An exciton in a polarizable monolayer in a magnetic field

The Rytova–Keldysh attraction with screening length r₀ = 25 is v = ∫₀^∞ e^(−t) dt/√(r² + 625t²). In excitonic units the relative motion in the continuum plane has H = −½∇² + V, with V = −v + 0.125r² for equal masses and zero pseudomomentum in a field B = 1. Enclose E, the second level with angular momentum m = 0.

Bounds are rounded outwards (lower ones down, upper ones up), and coefficients so as to lower each tangent and raise the parabola. Gaps and percentages come from the printed numbers.

Near 0, v ≈ 0.04 ln(28.07/r) + 0.0016r, and far out v ≈ 1/r − 625/r³. Since V ≥ −1/r, the Coulomb level with one node, n = 3/2, gives E ≥ −1²/(2·1.5²) = −2/9. V is convex in 1/r, so it lies above its tangent at r = 1.7, 1.006 − 1.293/r. Hence E ≥ 1.006 − 1.293²/(2·1.5²) ≥ 0.634. V is concave in r², so it lies below the parabola −0.1186 + 0.128r² that touches at r = 2.5. Its frequency is ω = √0.256, so E ≤ −0.1186 + 3ω ≤ 1.3993.

Some values, each from the unrounded v:
r | r·v | V | tangent | parabola
0.07 | 0.0168 | −0.239 | −17.5 | −0.118
0.2 | 0.0396 | −0.193 | −5.46 | −0.113
0.5 | 0.0809 | −0.131 | −1.58 | −0.0866
1 | 0.135 | −0.00992 | −0.287 | 0.00940
2 | 0.217 | 0.391 | 0.360 | 0.393
3 | 0.281 | 1.03 | 0.575 | 1.03
5 | 0.379 | 3.05 | 0.747 | 3.08
10 | 0.538 | 12.4 | 0.877 | 12.7

Temple's E ≥ ⟨H⟩ − variance/(ρ − ⟨H⟩) needs a floor ρ under all but two levels of m = 0. The tangent at r = 2.2, with n = 5/2, gives 1.746 − 2.744²/(2·2.5²) ≥ 1.143, which is below E. Counting nodes in a staircase below V gives ρ = 2.362.

Lehmann's and Ritz's bounds from (1 + αr)exp(−αr), with a geometric sequence of α chosen afresh in each row. The moments (uncertified) are Ritz's, and the variance is that of the mixture with the highest Temple bound. Gaps are relative to the last ⟨v⟩.
functions | first α | ratio | ⟨r⟩ | ⟨v⟩ | variance | lower | upper | gap/⟨v⟩ | seconds, given the α
2 | 1.2 | 1.2 | 2.11 | 0.121 | 0.59 | 0.82 | 1.57 | 6.6 | 0.06
3 | 1.4 | 1.2 | 2.33 | 0.113 | 0.15 | 1.28 | 1.45 | 1.5 | 0.04
4 | 1 | 1.2 | 2.29 | 0.113 | 0.11 | 1.31 | 1.43 | 1.1 | 0.05
6 | 2 | 1.2 | 2.19 | 0.114 | 0.019 | 1.376 | 1.390 | 0.12 | 0.07
9 | 0.9 | 1.2 | 2.18 | 0.114 | 0.0027 | 1.3845 | 1.3860 | 0.013 | 0.1
13 | 0.7 | 1.2 | 2.18 | 0.114 | 2.2e-4 | 1.38556 | 1.38568 | 0.0011 | 0.1
18 | 0.5 | 1.2 | 2.18 | 0.114 | 8.6e-6 | 1.3856633 | 1.3856714 | 7.1e-5 | 0.2

So 1.3856633 ≤ E ≤ 1.3856714. Half of the variance comes from r < 0.45 with two functions, and from r < 3.5 with 18. Relative to ⟨v⟩, the earlier lower bounds fall short of the best upper one by 1410% (Coulomb) and 659% (tangent).

Some low levels:
m, level | tangent | parabola | lower | upper
0, 1 | 0.1139 | 0.3781 | 0.36660 | 0.36661
1, 1 | 0.634 | 0.8915 | 0.88594 | 0.88596
0, 2 | 0.634 | 1.3993 | 1.38566 | 1.38568
2, 1 | 1.143 | 1.3993 | 1.39534 | 1.39538
1, 2 | 1.143 | 1.905 | 1.89493 | 1.89514
0, 3 | 1.143 | 2.409 | 2.3935 | 2.3951
So 2p lies at least 0.499 below 2s.